Stability against breakup of a biexciton with hole mass 1 and electron masses 10 and 1 in a plane

Four point charges move in a continuous plane, with H = Σ pᵢ²/2mᵢ + Σᵢ<ⱼ qᵢqⱼ/rᵢⱼ and ħ = 1. Particles 1 to 4 have charges −1, +1, +1, −1 and masses 10, 1, 1, 1. E is the bottom of the spectrum, at zero total momentum, with identical particles symmetric in space. Labels such as 12 name groups of particles. Is there a bound state, and by how much?

All bounds are rounded outwards (lower ones down, upper ones up), with T and the required −V rounded up. Percentages come from the printed numbers and, except the first trial function's, are rounded down.

By the HVZ theorem the continuum starts at the lowest breakup into two fragments. A trial energy proves binding only against lower bounds on those. A fragment with no attraction counts as 0, and a pair with attraction −g/r and ν = 1/mᵢ + 1/mⱼ has −2g²/ν. Triples are bounded below by a verified local energy (Barta) or by their pairs. Upper bounds come from Gaussians or from their own breakups. Rounded outwards:
12, 13: g = 1, ν = 1.1, energy [−1.8182, −1.8181]
24, 34: g = 1, ν = 2, energy −1
123: [−2.0426, −2.0295], at least 11% below its pair 12
124, 134: [−1.8330, −1.8255], at least 0.40% below its pair 12
234: [−1.1297, −1.1215], at least 12% below its pair 24

The breakups, up to symmetry, are:
fragments | their charges | energy
12 + 34 | 0, 0 | [−2.8182, −2.8181]
123 + 4 | +1, −1 | [−2.0426, −2.0295]
124 + 3 | −1, +1 | [−1.8330, −1.8255]
234 + 1 | +1, −1 | [−1.1297, −1.1215]
14 + 23 | −2, +2 | 0
The lowest is 12 + 34.

A first trial function is exp(−Σ aᵢⱼrᵢⱼ²), with a₁₂ = a₁₃ = 0.58, a₂₄ = a₃₄ = 0.16 and the rest zero. Its kinetic energy is Σaν ≈ (2 × 0.58 × 1.1 + 2 × 0.16 × 2) ≈ 1.92. Each ⟨1/r⟩ is √(2π/Ω), where Ω is the pair's resistance in a network of conductances aᵢⱼ: Ω₁₂ = Ω₁₃ = 1.538, Ω₁₄ = 3.987, Ω₂₃ = 2.703, Ω₂₄ = Ω₃₄ = 3.801. The potential energy is −2 × 2.021 + 1.255 + 1.525 − 2 × 1.286 ≈ −3.83. The total, about −1.91, is 32% short of −2.8182.

Sums of such Gaussians, symmetrized and with every aᵢⱼ locally optimized as a random search adds terms, under a growing cap on their widths, give in ball arithmetic the upper bounds U. Margins are relative, and rounded down.
Gaussians | U | margin below −2.8182 | seconds
1 | −2.32 | −17.7% | 0.02
3 | −2.83 | 0.418% | 0.07
8 | −3.04 | 7.87% | 0.2
20 | −3.1095 | 10.3% | 0.8
60 | −3.1234 | 10.8% | 2.2
200 | −3.1245 | 10.8% | 9.9

U first passes −2.8182 with three Gaussians. The system is bound, by at least 0.306. A separate splitting of H into triples gives E ≥ −3.682, so the binding energy is at most 0.864.

In the last trial state (⟨1/r⟩ is rounded so as to raise the energy, and ⟨r⟩ is uncertified):
pairs | qᵢqⱼ | ⟨1/r⟩ | ⟨r⟩ | ⟨r⟩ of the pair alone
12, 13 | −1 | 2.7009 | 0.820 | 0.550
14 | +1 | 1.2043 | 1.25 | –
23 | +1 | 1.2781 | 1.24 | –
24, 34 | −1 | 1.6647 | 1.16 | 1.00
Its potential energy is thus V ≤ −6.2488, and its kinetic energy is found to be T ≤ 1.9891/m₁ + 1.1683/m₂ + 1.1683/m₃ + 0.58924/m₄. For other masses the same state, best dilated, gives E ≤ −V²/(4T). That proves binding if it's below each breakup whose fragments don't have opposite charges, since a 1/r tail binds any that do. For example:
change | T | E ≤ | those breakups ≥ | verdict
m₁ × 0.8 | 3.1745 | −3.075 | −2.778 (12 + 34) | bound
m₁ × 1.25 | 3.0850 | −3.164 | −2.852 (12 + 34) | bound
m₂ × 0.8 | 3.4169 | −2.856 | −2.708 (13 + 24) | bound
m₂ × 1.25 | 2.8911 | −3.376 | −3.223 (12 + 34) | bound
m₄ × 0.8 | 3.2721 | −2.983 | −2.708 (12 + 34) | bound
m₄ × 1.25 | 3.0070 | −3.246 | −2.930 (12 + 34) | bound
m₂ and m₃ × 0.8 | 3.7089 | −2.632 | −2.371 (12 + 34) | bound
m₂ and m₃ × 1.25 | 2.6575 | −3.673 | −3.334 (12 + 34) | bound
At the original masses it's enough that −V ≥ 5.9351 > √(4 × 3.1248 × 2.8182). The repulsions add up to at most 2.483 and can only raise thresholds, so they could all be 12% stronger.